Two protons and four neutrons in the 0d5/2 shell with an attraction in J = 5 pairs alone: bounds on the lowest I = 2, T = 1 level

Two protons and four neutrons occupy one j = 5/2 orbit, a finite basis of 12 states. In MeV,
H = −n₅,
where n_J counts the pairs of angular momentum J = 0, …, 5 (isospin 1 for even J, 0 for odd). The lowest level thus has as many J = 5 pairs as its quantum numbers permit. Bound E, the lowest of the five levels with total spin I = 2 and isospin T = 1.

Bounds are rounded outwards (lower ones down, upper ones up). Gaps and percentages come from the printed numbers.

⟨H⟩ depends only on the mean n_J ≥ 0, so minimizing it under any conditions that every state obeys bounds E from below. There are 6·5/2 = 15 pairs, so E ≥ 15·(−1) = −15. Written as a sum over pairs, T² fixes Y = n₀ + n₂ + n₄ at T(T + 1)/2 + 3·6·4/8 = 10. Likewise I² fixes X = 2 n₁ + 6 n₂ + 12 n₃ + 20 n₄ + 30 n₅ at I(I + 1) + 6·4·j(j + 1) = 6 + 210 = 216. These sum rules give −5.00, at n₂ = 67/7, n₄ = 3/7 and n₅ = 5.

The square of the rank-k multipole operator (k = 2, …, 5) can't be negative. Recoupled into pairs, it is G_k = 6 + 2 Σ R_k(J) n_J ≥ 0, with R_k(J) = −6(−1)^J{5/2 5/2 J; 5/2 5/2 k} (a 6j symbol). The isovector one (k ≥ 1) is G′_k = 18 + 2 (Σ_(J even) − 3 Σ_(J odd)) R_k(J) n_J ≥ 0. The SO(5) quasi-spin Casimir gives n₀ = [(6 − v)(12 − v)/4 + t(t + 1) − 2]/6 at seniority v and reduced isospin t. State counting allows (v, t) = (2, 1), (4, 1) and (4, 0), with n₀ = 5/3, 2/3 and 1/3, so 1/3 ≤ n₀ ≤ 5/3.

Of these 11 inequalities the minimum violates four. Each step imposes the violated one that raises the bound most. Bounds come from the unrounded minima.
1. G′₁ = 18 − (70 n₀ − 186 n₁ + 46 n₂ − 66 n₃ − 10 n₄ + 150 n₅)/35 is −15.9 there. Imposing G′₁ ≥ 0 gives E ≥ −3.76, at n₁ ≈ 1.24, n₂ = 397/56, n₄ = 163/56 and n₅ ≈ 3.76. In its place, G₅ (which was −0.84) would give −4.70, G₄ (which was −3.5) would give no gain and n₀ ≥ 1/3 would give no gain.
2. G₄ = 6 + (42 n₀ − 6 n₁ − 21 n₂ + 19 n₃ − 7 n₄ + n₅)/21 is −2.2 there. Imposing G₄ ≥ 0 gains nothing, but moves the minimum to n₀ ≈ 0.680, n₁ ≈ 1.24, n₂ ≈ 6.12, n₄ ≈ 3.20 and n₅ ≈ 3.76.
Now all 11 hold. The linear program's multipliers give a certificate, in which no term after the first is negative in this sector. Using Σ n_J = 15,
H = −421/112 + (5/14) n₃ + (5/64) G′₁ + (31/56) (Y − 10) − (1/112) (X − 216) ≥ −421/112.
Leaving out one group at a time, the linear program falls to −4.39 without the G′_k, and can spare seniority, the even-rank G_k or the odd-rank G_k.

Trial states in this sector bound E from above. The best I = 2, T = 1 vector in 24 determinants (20 ms), with n_J ≈ 1.54, 1.13, 4.07, 0.82, 4.39, 3.06, gives E ≤ −3.05. (A state of greatest G₂ does as well, to two decimals.) The best vector's excess of 0.71 MeV over −3.76 comes from the certificate's terms (multiplier times value in the unrounded state), led by (5/64)·5.28 for G′₁ (58%) and (5/14)·0.815 for n₃ (41%). The other 1% is rounding.

For O of the form a†a†a† (T1) or a†a†a (T2), the three-body terms of O†O + OO† ≥ 0 cancel, which leaves 25 matrix conditions on the n_J, of size ≤ 6. Another minimum of the linear program violates twelve, above all T2 at rank 7/2 and isospin 1/2. That one implies −44 n₀ + 177 n₁ − 38 n₂ + 198 n₃ + 27 n₄ − 64 n₅ ≥ 0, where step 2 has −197, and this cut alone gives −3.29. With all 25, a minimum (uncertified) has n_J ≈ 1.65, 1.23, 4.04, 0.55, 4.31, 3.22.
conditions | E ≥ | gap | time
sum rules | −5.00 | 195% | <1 ms
linear program | −3.76 | 71% | <1 ms
+ T1 | −3.27 | 22% | 10 ms
+ T2 | −3.22 | 17% | 30 ms
Gaps to the upper bound are shares of the 1 MeV spread of the pair energies. So −3.22 ≤ E ≤ −3.05 MeV, with the lower bound from the T2 row, whose own certificate isn't printed.

For 6 nucleons and I = 2, each isospin has its own value of Y, and so its own two lower bounds and upper bound:
T | levels | linear program | + T1, T2 | E ≤
0 | 1 | −4.32 | −3.51 | −2.31
1 | 5 | −3.76 | −3.22 | −3.05
2 | 1 | −2.65 | −1.93 | −1.17
The best trial state has T = 1, but these figures don't exclude T = 0 as the lowest.